A one-dimensional cluster ABCD with contact forces

The real line holds one particle A of mass 2, one particle B of mass 4, one particle C of mass 1 and one particle D of mass 2. H = Σpᵢ²/2mᵢ + Σgᵢⱼδ(xᵢ − xⱼ) over six pairs (ħ = 1), where g(AB) = −1, g(AC) = −4, g(AD) = 0, g(BC) = 2, g(BD) = −3 and g(CD) = −2. Is ABCD stable, and where is the bottom E of its spectrum?

Decimal bounds, including those on the margin of stability, are rounded outwards (lower ones down, upper ones up). Percentages come from the printed bounds.

A pair of reduced mass μ has the cusp exp(−κ|x|), with κ = −μg: κ(AB) = 1 × 4/3 = 4/3, κ(AC) = 4 × 2/3 = 8/3, κ(AD) = 0 × 1 = 0, κ(BC) = −2 × 4/5 = −8/5, κ(BD) = 3 × 4/3 = 4 and κ(CD) = 2 × 2/3 = 4/3. So AB is bound at −½ × 4/3 × 1 = −2/3, AC is bound at −½ × 8/3 × 4 = −16/3, BD is bound at −½ × 4 × 3 = −6 and CD is bound at −½ × 4/3 × 2 = −4/3.

Hall–Post: the internal kinetic energy is the sum of the pairs' relative ones with weights (mᵢ + mⱼ)/9, and each weight divides that pair's energy. Dropping the BC repulsion leaves E ≥ −(2/3)/(2/3) − (16/3)/(1/3) − 6/(2/3) − (4/3)/(1/3) = −30.

Barta: E is at least the least Hψ/ψ of any positive ψ. The product ψ of the six cusps cancels every δ, and decays in each gap at the rate a = Σκ of the pairs spanning it. With vᵢ = −∂ᵢ ln ψ/mᵢ, the twelve orderings up to reflection have
ordering | a | v | Hψ/ψ = −Σ½mv² | probability, rounded to sum to 1
ABCD | 4, 76/15, 16/3 | −2, −4/15, −4/15, 8/3 | −508/45 | 0.0245
ABDC | 4, 76/15, 12/5 | −2, −4/15, 4/3, 12/5 | −44/5 | 0.0543
ACBD | 4, 16/15, 16/3 | −2, 44/15, −16/15, 8/3 | −796/45 | 0.1161
ACDB | 4, 16/15, 56/15 | −2, 44/15, −4/3, 14/15 | −532/45 | 0.1659
ADBC | 4, 28/3, 12/5 | −2, −8/3, 26/15, 12/5 | −20 | 0.0295
ADCB | 4, 28/3, 56/15 | −2, −8/3, 28/5, 14/15 | −428/15 | 0.0190
BACD | 56/15, 76/15, 16/3 | −14/15, −2/3, −4/15, 8/3 | −28/3 | 0.0262
BADC | 56/15, 76/15, 12/5 | −14/15, −2/3, 4/3, 12/5 | −308/45 | 0.0582
BCAD | 56/15, 28/3, 16/3 | −14/15, −28/5, 2, 8/3 | −428/15 | 0.0142
BDAC | 56/15, 16/15, 12/5 | −14/15, 4/3, −2/3, 12/5 | −308/45 | 0.2765
CABD | 12/5, 16/15, 16/3 | −12/5, 2/3, −16/15, 8/3 | −572/45 | 0.1935
CBAD | 12/5, 28/3, 16/3 | −12/5, −26/15, 2, 8/3 | −20 | 0.0221
The least value, in ADCB and BCAD, proves E ≥ −428/15 ≥ −28.5334. The probabilities go as 1/Πa, and averaging with their unrounded values gives E ≤ −151316/12885 ≤ −11.7435.

The v need not be a gradient. Squaring ∂ᵢ + mᵢvᵢ proves E ≥ −max Σ½mv² whenever the separation speeds of two neighbours, before and after their exchange, add up to at least −2g: 2 for AB, 8 for AC, 0 for AD, −4 for BC, 6 for BD and 4 for CD. The optimum rounds to this, with v reversed and negated in mirror images.
ordering | v | Σ½mv²
ABCD | −2.45, 0.05, −0.54, 2.64 | 13.1229
ABDC | −2.23, −0.54, 1.94, 2.76 | 13.1285
ACBD | −1.66, 2.46, −0.95, 2.35 | 13.1089
ACDB | −2.54, 0.92, −1.11, 1.59 | 13.1631
ADBC | −1.79, −2.02, 1.5, 1.61 | 13.08055
ADCB | −0.88, −1.71, 4.32, 0.21 | 13.1179
BACD | −1, −1.5, 1.35, 2.81 | 13.05735
BADC | −1.2, −0.89, 1.36, 3.9 | 13.1267
BCAD | −0.33, −4.18, 0.97, 1.8 | 13.1349
BDAC | −1.28, 1.47, −0.78, 3.76 | 13.1149
CABD | −3.27, 0.61, −0.74, 2.51 | 13.11385
CBAD | −1.41, −1.56, 1.79, 2.02 | 13.14575
In CABD, for instance, CA has 3.88 + 4.12 = 8 with ACBD, AB has −1.35 + 3.35 = 2 with CBAD and BD has 3.25 + 2.75 = 6 with CADB. Hence E ≥ −13.1631.

For an upper bound, let the rate in a gap depend freely on the two groups that it separates: a = 4 for A–BCD, 4.6 for B–ACD, 3.1 for C–ABD, 5.1 for D–ABC, 6 for AB–CD, 1.9 for AC–BD and 8.6 for AD–BC.
ordering | probability | v | Σ½mv² | contacts Σga
ABCD | 0.0423 | −2, −0.5, 0.9, 2.55 | 11.41 | −4 + 12 − 10.2 = −2.2
ABDC | 0.0696 | −2, −0.5, 1.45, 3.1 | 11.41 | −4 − 18 − 6.2 = −28.2
ACBD | 0.1337 | −2, 2.1, −0.8, 2.55 | 13.99 | −16 + 3.8 − 15.3 = −27.5
ACDB | 0.1482 | −2, 2.1, −1.35, 1.15 | 10.67 | −16 − 3.8 − 13.8 = −33.6
ADBC | 0.0486 | −2, −2.3, 1.375, 3.1 | 17.88 | −25.8 + 6.2 = −19.6
ADCB | 0.0327 | −2, −2.3, 4, 1.15 | 19.94 | −17.2 + 9.2 = −8
BACD | 0.0368 | −1.15, −0.7, 0.9, 2.55 | 10.04 | −4.6 − 24 − 10.2 = −38.8
BADC | 0.0606 | −1.15, −0.7, 1.45, 3.1 | 10.04 | −4.6 − 6.2 = −10.8
BCAD | 0.0257 | −1.15, −4, 1.75, 2.55 | 20.21 | 9.2 − 34.4 = −25.2
BDAC | 0.1912 | −1.15, 1.35, −0.6, 3.1 | 9.633 | −13.8 − 12.4 = −26.2
CABD | 0.1725 | −3.1, 0.6, −0.8, 2.55 | 12.95 | −12.4 − 1.9 − 15.3 = −29.6
CBAD | 0.0381 | −3.1, −1.375, 1.75, 2.55 | 18.15 | 6.2 − 8.6 = −2.4
The unrounded entries give E ≤ −12.3491, and sums of 3, 8 and 24 such functions give −12.4453, −12.5119 and −12.5348 (1.0 s).

Against E ≤ −12.5348, relative gaps are 139% for Hall–Post, 128% for Barta and 4.7% for the unrounded v, whose bound is −13.1198 (20 ms). Dropping the BC repulsion lowers that to −15.514. Uncertified, the optimum's multipliers (and the trial state) give probability 0.161 (0.173) to CABD, 0.158 (0.170) to BDAC and 0.117 (0.144) to ACDB, the trial state's three likeliest orderings, while ⟨δ⟩ is 1.45 (1.56) for AB, 2.74 (2.67) for AC, 1.37 (1.42) for AD, 0.56 (0.96) for BC, 3.85 (3.95) for BD and 1.69 (1.43) for CD.

The same bound on the fragments gives thresholds of −34/3 for AC + BD, at least −7.3424 for B + ACD, at least −6.7400 for C + ABD, at least −6.4952 for A + BCD, at least −5.4278 for D + ABC, −2 for AB + CD and 0 for AD + BC. So ABCD is stable, by at least 1.2014 and at most 1.7865, against AC + BD.